Bose–Hubbard model on the chain at filling 1/4

Each site of the infinite chain holds any number of bosons, n = b†b. A site has 2 neighbours.
H = −Σ_⟨ij⟩ K_ij + Σ u_i, with K_ij = b_i†b_j + h.c. and u = 8n(n − 1).
Bound e, the lowest energy per site at mean density ⟨n⟩ = 1/4.

Bounds and percentage ranges are rounded outwards (lower ends down, upper ends up). Gaps and other percentages come from the printed numbers.

Anderson's bound writes H as a sum of overlapping cluster Hamiltonians h, each at least its lowest level. A chemical potential handles the density: replacing u by v = u + 2n shifts e by 0.5. Each h conserves N = Σ n, so small N can be diagonalized (levels at or near the minimum are rounded down, to certified floors). For the tail of large N, h is bounded by a sum of one-site floors, since ±K_ij ≤ n_i + n_j.
A bond has h = −K₁₂ + ½(v₁ + v₂). On |1, 1⟩, |2, 0⟩ (symmetrized) it is [2, −2; −2, 10]. For N = 0…2 the lowest levels are 0, −0.00001, 1.5279. For whole n the floor is 4n² − 4n ≥ 0 on each end, so h ≥ 0 for all N. So e ≥ −0.5 − 0.00001 ≥ −0.5001.

Trial states bound e from above. The best Gutzwiller product of one-site states that was found has probabilities P(0), P(1), … ≈ 0.751, 0.248, 0.001, <0.001, … with |⟨b⟩| = 0.46. From its unrounded amplitudes, on-site energy 0.0187 and hopping −0.41479 give e ≤ −0.3960. Products of clusters of 2 sites, holding 1/2 of the bonds, give −0.4145. Matrix-product states of bond dimension 2, 4, 8 and 12 give −0.4512, −0.4547, −0.4552 and −0.4553.

In the table, a cluster's bonds first have equal weights within a class, each with its share of its ends. Then each u, n and bond gets its own weight. The chemical potential is optimized for every entry. Sectors up to the listed N are certified one by one, on symmetric states, which hold the lowest level by Perron–Frobenius. A star is all the bonds at one site. An asterisk means that the tail's floor is reached, so a higher N could do better. Gaps from the reweighted bounds to −0.4553 are relative to T = 0.460, the size of the hopping energy in the matrix-product state.
clusters | sites | N ≤ | states in the largest sector | e ≥ (equal) | e ≥ (reweighted) | gap | seconds
bonds | 2 | 24 | 13 | −0.5001 | −0.5001 | 9.7% | 0.09
stars | 3 | 4 | 9 | −0.5001 | −0.5001 | 9.7% | 0.05
4 consecutive sites | 4 | 5 | 28 | −0.5001 | −0.5001 | 9.7% | 0.04
5 consecutive sites | 5 | 6 | 110 | −0.4768 | −0.4751 | 4.3% | 0.1
6 consecutive sites | 6 | 7 | 396 | −0.4724 | −0.4679 | 2.7% | 0.4
7 consecutive sites | 7 | 7 | 868 | −0.4742 | −0.4662 | 2.4% | 0.5
8 consecutive sites | 8 | 8 | 3235 | −0.4753 | −0.4662* | 2.4% | 1
9 consecutive sites | 9 | 11 | 37854 | −0.4686 | −0.4624 | 1.5% | 10
10 consecutive sites | 10 | 12 | 147070 | −0.4669 | −0.4607 | 1.2% | 76

Once averaged over the lattice's symmetries, a state has the same ⟨n⟩, ⟨u⟩ and ⟨K⟩ throughout each class, and reweighting exploits that. The optimum of the equally weighted 10 consecutive sites has these uncertified averages:
part | averages | its best share of the class's u or K
α: 2 sites of degree 1 | ⟨n⟩ = 0.30, ⟨u⟩ = 0.001 | 0.03
β: 2 sites of degree 2 | ⟨n⟩ = 0.30, ⟨u⟩ = 0.002 | 0.11
γ: 2 sites of degree 2 | ⟨n⟩ = 0.24, ⟨u⟩ = 0.004 | 0.21
δ: 2 sites of degree 2 | ⟨n⟩ = 0.21, ⟨u⟩ = 0.004 | 0.30
ε: 2 sites of degree 2 | ⟨n⟩ = 0.23, ⟨u⟩ = 0.003 | 0.35
2 bonds α–β | ⟨K⟩ = 0.59 | 0.07
2 bonds β–γ | ⟨K⟩ = 0.51 | 0.16
2 bonds γ–δ | ⟨K⟩ = 0.40 | 0.26
2 bonds δ–ε | ⟨K⟩ = 0.40 | 0.33
1 bond ε–ε | ⟨K⟩ = 0.43 | 0.18
After reweighting, ⟨u⟩ = 0.004 on sites and ⟨K⟩ = 0.47 on bonds. Leaving the weights of n, of u or of the bonds unoptimized gives −0.4641, −0.4615 or −0.4650. With all weights free, also making equivalent sites agree on every P(n) up to n = 4 adds nothing visible. At the reweighted optimum (−0.4607) the 10-site cluster has N = 2 and 3 with weights 0.50 and 0.50, and P(n) ≈ 0.750, 0.250, <0.001, … on a site of degree 2, against 0.750, 0.250, <0.001, … in the matrix-product state. Thus −0.4607 ≤ e ≤ −0.4553, and the Gutzwiller bound is too high by 12% to 15% of T.

With the hopping scaled by s, using reweighted 8 consecutive sites:
s | e ≥ | Gutzwiller e ≤ | its largest |⟨b⟩|
1/4 | −0.1158 | −0.0951 | 0.44
1/2 | −0.2321 | −0.1930 | 0.45
3/4 | −0.3489 | −0.2934 | 0.45
5/4 | −0.5839 | −0.5007 | 0.46
3/2 | −0.7020 | −0.6072 | 0.46
2 | −0.9394 | −0.8250 | 0.47
As e is concave in s, the true hopping energy at s = 1 is at least (−0.9394 + 0.4553)/1 = −0.4841 and at most (−0.4553 + 0.1158)/0.75 < −0.4526.